Closed walks for free fermions on a graph of eight sites and 13 bonds

Each site has one fermion mode, and the number of particles is free. Enclose the lowest eigenvalue E₀ of
  (a) H = (−2c₁†c₂ − 2c₁†c₃ − c₂†c₃ − 2c₂†c₄ − c₂†c₅ + c₃†c₅ − 2c₃†c₆ − c₃†c₇ − 2c₄†c₅ − c₅†c₇ − 2c₅†c₈ − 2c₆†c₇ − 2c₇†c₈ + h.c.) + c₂†c₂ + c₇†c₇
  (b) H = (c₁†c₂ − 2c₁†c₃ + c₂†c₃ + c₂†c₄ + c₂†c₅ − 2c₃†c₅ − 2c₃†c₆ + c₃†c₇ − 2c₄†c₅ + c₅†c₇ − 2c₅†c₈ + c₆†c₇ + c₇†c₈ + h.c.) + c₁†c₁ + 2c₂†c₂ + c₃†c₃ + c₄†c₄ + c₅†c₅ + c₆†c₆ + 2c₇†c₇ + c₈†c₈
  (c) H = (c₁†c₂ − c₁†c₃ − c₂†c₃ + c₂†c₄ − c₂†c₅ − c₃†c₅ − c₃†c₆ − c₃†c₇ − c₄†c₅ − c₅†c₇ − c₅†c₈ + c₆†c₇ + c₇†c₈ + h.c.)

Bounds, including intermediate ones, are rounded outwards (lower ones down, upper ones up). Percentages come from the rounded numbers as printed.

(a) Let T be the one-particle matrix. Filling its negative levels gives E₀ = (tr T − S)/2, with S = tr |T|. S is bounded through the traces of powers of T, which are sums over closed walks. Here tr T = 2. Applied to each site's unit vector, T, T² and T³ give
  site 1 (and 4, 6, 8, in another order): (0, −2, −2, 0, 0, 0, 0, 0), (8, 0, 2, 4, 0, 4, 2, 0), (−4, −26, −26, 0, −8, −8, −8, −4)
  site 2 (and 3, 5, 7): (−2, 1, −1, −2, −1, 0, 0, 0), (0, 11, 2, 0, 2, 2, 2, 2), (−26, 7, −15, −26, −15, −8, −10, −8)
Their squared norms add up to tr T² = 4·8 + 4·11 = 76, tr T⁴ = 4·104 + 4·141 = 980 and tr T⁶ = 4·1576 + 4·2079 = 14620. By Hölder's inequality, √((tr T²)³/tr T⁴) ≤ S ≤ √(n tr T²) for n sites. That is √(76³/980) ≤ S ≤ √(8·76), or 21.1644 ≤ S ≤ 24.6577.

By the rows' sums of absolute values, every level has a size x between 0 and 7. Sum over the levels a polynomial that is nonnegative there, and whose only odd power is x:
  (x − 3)²(7 − x)(x + 13) = −x⁴ + 118x² − 600x + 819, so S ≤ (−980 + 118·76 + 819·8)/600 = 727/30 ≤ 24.2334
  (x² − 6x + 8)²(x² + 12x + 44) = x⁶ − 48x⁴ + 1200x² − 3456x + 2816, so S ≤ (14620 − 48·980 + 1200·76 + 2816·8)/3456 ≤ 23.5267
Finally, E₀ = (2 − S)/2.

Hence −10.7634 ≤ E₀ ≤ −9.5822, a gap of 11% of the upper bound's depth below the spectrum's mean (at 1). Numerically (uncertified) E₀ ≈ −10.2757, so the upper bound has 59% of the slack.

(b) Here tr T = 10. Applied to each site's unit vector, T, T² and T³ give
  site 1 (and 4, 6, 8): (1, 1, −2, 0, 0, 0, 0, 0), (6, 1, −3, 1, 5, 4, −2, 0), (13, 11, −34, −8, 8, 8, 2, −12)
  site 2 (and 7): (1, 2, 1, 1, 1, 0, 0, 0), (1, 8, −1, 1, −1, −2, 2, −2), (11, 16, 13, 11, 13, 2, −2, 2)
  site 3 (and 5): (−2, 1, 1, 0, −2, −2, 1, 0), (−3, −1, 15, 5, −2, −3, −1, 5), (−34, 13, 29, 8, −54, −34, 13, 8)
So tr T² = 4·6 + 2·8 + 2·15 = 70, tr T⁴ = 4·92 + 2·80 + 2·299 = 1126 and tr T⁶ = 4·1786 + 2·848 + 2·6535 = 21910. By Hölder's inequality, √(70³/1126) ≤ S ≤ √(8·70), or 17.4533 ≤ S ≤ 23.6644.

Now x ≤ 9:
  (x − 3)²(9 − x)(x + 15) = −x⁴ + 162x² − 864x + 1215, so S ≤ (−1126 + 162·70 + 1215·8)/864 = 9967/432 ≤ 23.0718
  (x² − 6x + 7)²(x² + 12x + 43) = x⁶ − 51x⁴ + 1191x² − 3024x + 2107, so S ≤ (21910 − 51·1126 + 1191·70 + 2107·8)/3024 = 3595/168 ≤ 21.3989
Finally, E₀ = (10 − S)/2.

Hence −5.6995 ≤ E₀ ≤ −3.7266, a gap of 23% of the upper bound's depth below the spectrum's mean (at 5). Numerically E₀ ≈ −5.0000, so the upper bound has 65% of the slack.

(c) Here tr T = 0. Applied to each site's unit vector, T, T² and T³ give
  site 1 (and 4, 6, 8): (0, 1, −1, 0, 0, 0, 0, 0), (2, 1, −1, 1, 0, 1, 1, 0), (2, 4, −5, 1, −2, 2, 2, 1)
  site 2 (and 7): (1, 0, −1, 1, −1, 0, 0, 0), (1, 4, 0, 1, 0, 1, 2, 1), (4, 2, −8, 4, −8, 2, 2, 2)
  site 3 (and 5): (−1, −1, 0, 0, −1, −1, −1, 0), (−1, 0, 5, 0, 2, −1, 0, 0), (−5, −8, 0, −2, −5, −5, −8, −2)
So tr T² = 4·2 + 2·4 + 2·5 = 26, tr T⁴ = 4·9 + 2·24 + 2·31 = 146 and tr T⁶ = 4·59 + 2·176 + 2·211 = 1010. By Hölder's inequality, √(26³/146) ≤ S ≤ √(8·26), or 10.9719 ≤ S ≤ 14.4223.

Now x ≤ 5:
  (2x − 3)²(5 − x)(x + 8) = −4x⁴ + 187x² − 507x + 360, so S ≤ (−4·146 + 187·26 + 360·8)/507 = 2386/169 ≤ 14.1184
  (x² − 4x + 3)²(x² + 8x + 19) = x⁶ − 23x⁴ + 235x² − 384x + 171, so S ≤ (1010 − 23·146 + 235·26 + 171·8)/384 = 855/64 ≤ 13.3594
  x(2x − 5)²(5 − x)(8x² + 80x + 225) = −32x⁶ + 1300x⁴ − 18125x² + 28125x, so S ≥ (32·1010 − 1300·146 + 18125·26)/28125 ≥ 11.1562
Finally, E₀ = −S/2.

Hence −6.6797 ≤ E₀ ≤ −5.5781, a gap of 20% of the upper bound's depth below the spectrum's mean (at 0). Numerically E₀ ≈ −6.3315, so the upper bound has 68% of the slack.